Zero-point energy of ²⁷Al²⁰⁹Bi from local energies

The ³Π state of ²⁷Al²⁰⁹Bi, not rotating and with electron spin ignored, is modelled in cm⁻¹ on the whole line by

H = −1.192 d²/dx² + V, V = 17420y² + 400y⁴, y = 1 − e⁻ˣ < 1.

Here x = 1.3(r − 2.613) for a bond length r in Å, and the reduced mass 23.896 u gives the kinetic coefficient K = 1.192. V was fitted to CCSD(T)/def2-TZVPP energies from 2.35 to 3.00 Å (rms error 1 cm⁻¹ about its unrounded minimum) and made to keep a single well outside that range; the rounded numbers define H.

Enclose the lowest eigenvalue E₀, and test the spectroscopic formulas for ²⁷Al²⁰⁹Bi against it. All claims are about this model, not about experiment.

Bounds, including any figure marked "at least", are rounded outwards (lower ones down, upper ones up). Slacks and percentages come from the printed numbers.

Expanding, V = 17420(x² − x³ + 0.6063x⁴ + …). Perturbation theory then gives levels Y₀₀ + ωₑ(v + ½) − ωₑxₑ(v + ½)², with ωₑ = 2√(1.192·17420) = 288.1988203, ωₑxₑ = 1.1509437 and Dunham's constant Y₀₀ = 0.0102641.

A Morse curve D(y − η)² has levels (2v + 1)√(KD)(1 − η) − K(v + ½)². With D = 17423 and η = 0, V minus that curve is about −3y² + 400y⁴, which is at least −0.006 (lowest at y = 0.061). So

E₀ ≥ √(1.192·17423) − 1.192/4 − 0.006 ≥ 143.807.

For A = d/dx + W(y), H = K A†A + U with U = V − KW² + K(1 − y)dW/dy, so E₀ ≥ min U. A linear W repeats the Morse comparison. A term wy² in W keeps U bounded below for |w| < √(400/1.192) = 18.3. Take

W = −0.5 + 120.9y,
U ≈ 143.8148 − 3.238y² + 400y⁴.

U has minima 143.8082 at y = −0.064 and 143.8082 at y = 0.064, so E₀ ≥ 143.808. That removes 6.7% of the Morse bound's slack. It is still 0.014 under the best upper bound below, 143.8218749. In an uncertified grid solution the discarded K⟨A†A⟩ accounts for under 10⁻⁵ cm⁻¹, and the rest is the mean of U above the bound.

From above, take φ = exp(−120.5x − 121e⁻ˣ). Integrating by parts, 242⟨yⁿ⁺¹⟩ = (1 − n)⟨yⁿ⟩ + n⟨yⁿ⁻¹⟩, so ⟨y⟩ = 0.004132, ⟨y²⟩ = 0.00413223140, ⟨y³⟩ = 1.708×10⁻⁵ and ⟨y⁴⟩ = 5.10849×10⁻⁵. The kinetic energy is 1.192·120.5/2, and

E₀ ≤ ⟨H⟩ ≈ 71.8180000 + 71.9834711 + 0.0204340, at most 143.821906.

The local energy Hφ/φ ≈ 143.934 − 32.07y² + 400y⁴ has variance σ² = 0.017785. Also V ≥ 17400y², which puts E₁ above 429.3. Temple's inequality, E₀ ≥ ⟨H⟩ − σ²/(E₁ − ⟨H⟩), then lowers ⟨H⟩ by 0.017785/(429.3 − 143.821906) ≈ 0.0000623, to E₀ ≥ 143.821842.

Now multiply φ by a polynomial F(y). Any positive ψ gives Barta's bound E₀ ≥ min Hψ/ψ, which is the factorization with W = −ψ′/ψ; a linear program chooses F for it. Temple's bound uses the F of lowest energy (Ritz's). Each slack is the distance below 143.8218749, relative to the anharmonic shift |E₀ − ωₑ/2| = 0.278.

degree ≤ | Barta | slack | Temple | slack | Ritz (upper) | time
0 | 143.29 | 191% | 143.821842 | 0.012% | 143.821906 | 100 ms
2 | 143.805 | 6.1% | 143.8218704 | 0.0016% | 143.8218763 | 400 ms
4 | 143.809 | 4.6% | 143.8218747 | 7.2×10⁻⁵% | 143.8218749 | 400 ms
6 | 143.82171 | 0.059% | 143.8218748 | 3.6×10⁻⁵% | 143.8218749 | 600 ms
8 | 143.8218726 | 0.00083% | 143.8218748 | 3.6×10⁻⁵% | 143.8218749 | 1.0 s

Barta's certificate for degree ≤ 4 is F = 1 + 7×10⁻⁵ y + 0.05y² + 0.038y³ + 0.005y⁴. Its local energy dips to 143.8090 at y = −0.065 and 143.8093 at y = 0.060, while φ has an rms width of 0.064 in y. Sturm's theorem shows that neither F nor (H − 143.809)(Fφ)/φ has a root with y ≤ 1.

Barta's bound passes Temple's for φ alone at degree 8. For ²⁷Al²⁰⁹Bi the best enclosure is 143.8218748 ≤ E₀ ≤ 143.8218749 cm⁻¹. Hence ωₑ/2 = 144.099 is too high by at least 0.27, ωₑ/2 − ωₑxₑ/4 = 143.8117 is too low by at least 0.010 and ωₑ/2 − ωₑxₑ/4 + Y₀₀ = 143.8219383 is too high by at least 6.3×10⁻⁵.

Gaps and ratios use the printed bounds unless stated. Intermediate decimals and uncertified values are each rounded from full precision. The final lower bound is the table's at degree 6, and the worked certificates are lower rungs.